Counting the levels of a rounded cone

In the continuum in three dimensions, H = −∇² + V(r) (ħ = 1, mass ½), with V(r) = 25√(1 + r²). For E = 80, 70 and 55, limit the number N(ℓ) of levels below E with angular momentum ℓ, and the total Σ(2ℓ + 1)N(ℓ).

Limits and their constants are rounded outwards to the digits shown (lower ones down, upper ones up), before being turned into whole counts. The tables' limits and the percentages come from the printed numbers.

In t = ln r, N(ℓ) counts the levels of −d²/dt² − q below −λ², where λ = ℓ + ½ and q = r²(E − V). At E = 80, q = 80r² − 25r²√(1 + r²), which peaks at r ≈ 2.0 and vanishes at 3.04. As q ≤ 96.57 ≤ 10.5², only ℓ ≤ 9 can count (Hardy). Each nodal interval needs its own share of ∫q₊^p dt, where q₊ = max(q, 0) (Bargmann for p = 1, otherwise Glaser–Martin–Grosse–Thirring):
∫q₊ dt ≈ 104.87, times 1/2, gives N ≤ 52.44/λ
∫q₊² dt ≈ 6842.2, times 3/16, gives N ≤ 1283/λ³
∫q₊⁴ dt ≈ 4.4102×10⁷, times 945/8192, gives N ≤ 5088000/λ⁷
∫√q₊ dt ≈ 16.454, times 2/π, gives N ≤ 10.48, as V is monotonic (Calogero–Cohn)
Solvable wells in t, with y ∝ r^b, give both limits. Morse's c + A(2y − y²) has ⌈(√A − √(λ² − c))/|b| − ½⌉ levels. A negative count means none. Interval arithmetic proves:
(a) Aimed at ℓ = 6, y = (r/2)² allows q ≥ −0.14 + 96(2y − y²), so N ≥ ⌈4.398 − √(λ² + 0.14)/2⌉.
(b) Aimed at ℓ = 0, y = (r/2.1)² allows q ≥ 94(2y − y²), so N ≥ ⌈4.347 − λ/2⌉.
(c) Aimed at ℓ = 0, y = (r/2)^(3/2) allows q ≤ 98(2y − y²), so N ≤ ⌈6.100 − 2λ/3⌉.
The table has the three integral limits that depend on λ, which are to be rounded down, and the lettered ones, which are to be rounded up. Then come the range that all the limits prove, Calogero and Cohn's included, and the true N from a validated node count.
ℓ | p=1 | p=2 | p=4 | (a) | (b) | (c) | proved | N
0 | 104.9 | 10300 | 652000000 | 4.08 | 4.09 | 5.77 | 5–6 | 5
1 | 34.96 | 381 | 298000 | 3.62 | 3.59 | 5.10 | 4–6 | 4
2 | 20.98 | 82.2 | 8340 | 3.13 | 3.09 | 4.44 | 4–5 | 4
3 | 14.99 | 29.93 | 791 | 2.63 | 2.59 | 3.77 | 3–4 | 3
4 | 11.7 | 14.1 | 137 | 2.14 | 2.09 | 3.10 | 3–4 | 3
5 | 9.54 | 7.72 | 33.5 | 1.64 | 1.59 | 2.44 | 2–3 | 2
6 | 8.07 | 4.68 | 10.4 | 1.14 | 1.09 | 1.77 | 2 | 2
7 | 6.992 | 3.05 | 3.82 | 0.64 | 0.59 | 1.10 | 1–2 | 1
8 | 6.17 | 2.09 | 1.59 | 0.14 | 0.09 | 0.44 | 1 | 1
9 | 5.52 | 1.50 | 0.73 | −0.36 | −0.41 | −0.23 | 0 | 0
The total, 165, is bracketed by 5 + 12 + 20 + 21 + 27 + 22 + 26 + 15 + 17 = 165 and 6 + 18 + 25 + 28 + 36 + 33 + 26 + 30 + 17 = 219. For ℓ ≤ 9, Bargmann alone allows 993, and all the integrals 441. Numerically, as λ rises from ½, N drops at λ ≈ 1.46, 3.39, 5.27, 7.12 and 8.93. These have Σλ ≈ 26.17 and Σλ³ ≈ 1261, which are 50% and 98% of their Lieb–Thirring limits, 52.44 and 1283.

At E = 70, q = 70r² − 25r²√(1 + r²), which peaks at r ≈ 1.8 and vanishes at 2.62. As q ≤ 60.08 ≤ 8.5², only ℓ ≤ 7 can count. The integrals are about 64.800, 2628.8, 6557000 and 12.906, so N ≤ 32.41/λ, 492.9/λ³, 756400/λ⁷ and 8.22.
(a) Aimed at ℓ = 0, y = (r/1.8)² allows q ≥ 58(2y − y²), so N ≥ ⌈3.307 − λ/2⌉.
(b) Aimed at ℓ = 0, y = (r/1.8)^(3/2) allows q ≤ 61(2y − y²), so N ≤ ⌈4.707 − 2λ/3⌉.
ℓ | p=1 | p=2 | p=4 | (a) | (b) | proved | N
0 | 64.9 | 3950 | 96900000 | 3.05 | 4.38 | 4–5 | 4
1 | 21.7 | 147 | 44300 | 2.55 | 3.71 | 3–4 | 3
2 | 12.97 | 31.6 | 1240 | 2.05 | 3.05 | 3–4 | 3
3 | 9.26 | 11.5 | 118 | 1.55 | 2.38 | 2–3 | 2
4 | 7.21 | 5.41 | 20.3 | 1.05 | 1.71 | 2 | 2
5 | 5.90 | 2.97 | 4.97 | 0.55 | 1.05 | 1–2 | 1
6 | 4.99 | 1.80 | 1.55 | 0.05 | 0.38 | 1 | 1
7 | 4.33 | 1.17 | 0.57 | −0.45 | −0.29 | 0 | 0
The total, 84, is bracketed by 4 + 9 + 15 + 14 + 18 + 11 + 13 = 84 and 5 + 12 + 20 + 21 + 18 + 22 + 13 = 111.

At E = 55, q = 55r² − 25r²√(1 + r²), which peaks at r ≈ 1.3 and vanishes at 1.96. As q ≤ 23.71 ≤ 5.5², only ℓ ≤ 4 can count. The integrals are about 25.200001, 402.62, 156200 and 8.0135, so N ≤ 12.61/λ, 75.50/λ³, 18020/λ⁷ and 5.11.
(a) Aimed at ℓ = 0, y = (r/1.3)² allows q ≥ 23(2y − y²), so N ≥ ⌈1.897 − λ/2⌉.
(b) Aimed at ℓ = 0, y = (r/1.3)^(3/2) allows q ≤ 24(2y − y²), so N ≤ ⌈2.766 − 2λ/3⌉.
ℓ | p=1 | p=2 | p=4 | (a) | (b) | proved | N
0 | 25.3 | 604 | 2310000 | 1.64 | 2.44 | 2–3 | 2
1 | 8.41 | 22.4 | 1060 | 1.14 | 1.77 | 2 | 2
2 | 5.05 | 4.84 | 29.6 | 0.64 | 1.10 | 1–2 | 1
3 | 3.61 | 1.77 | 2.81 | 0.14 | 0.44 | 1 | 1
4 | 2.81 | 0.83 | 0.49 | −0.36 | −0.23 | 0 | 0
The total, 20, is bracketed by 2 + 6 + 5 + 7 = 20 and 3 + 6 + 10 + 7 = 26.

Where the rounded working above lands on a short decimal, the bound is taken one unit further out, to allow for the digits not shown.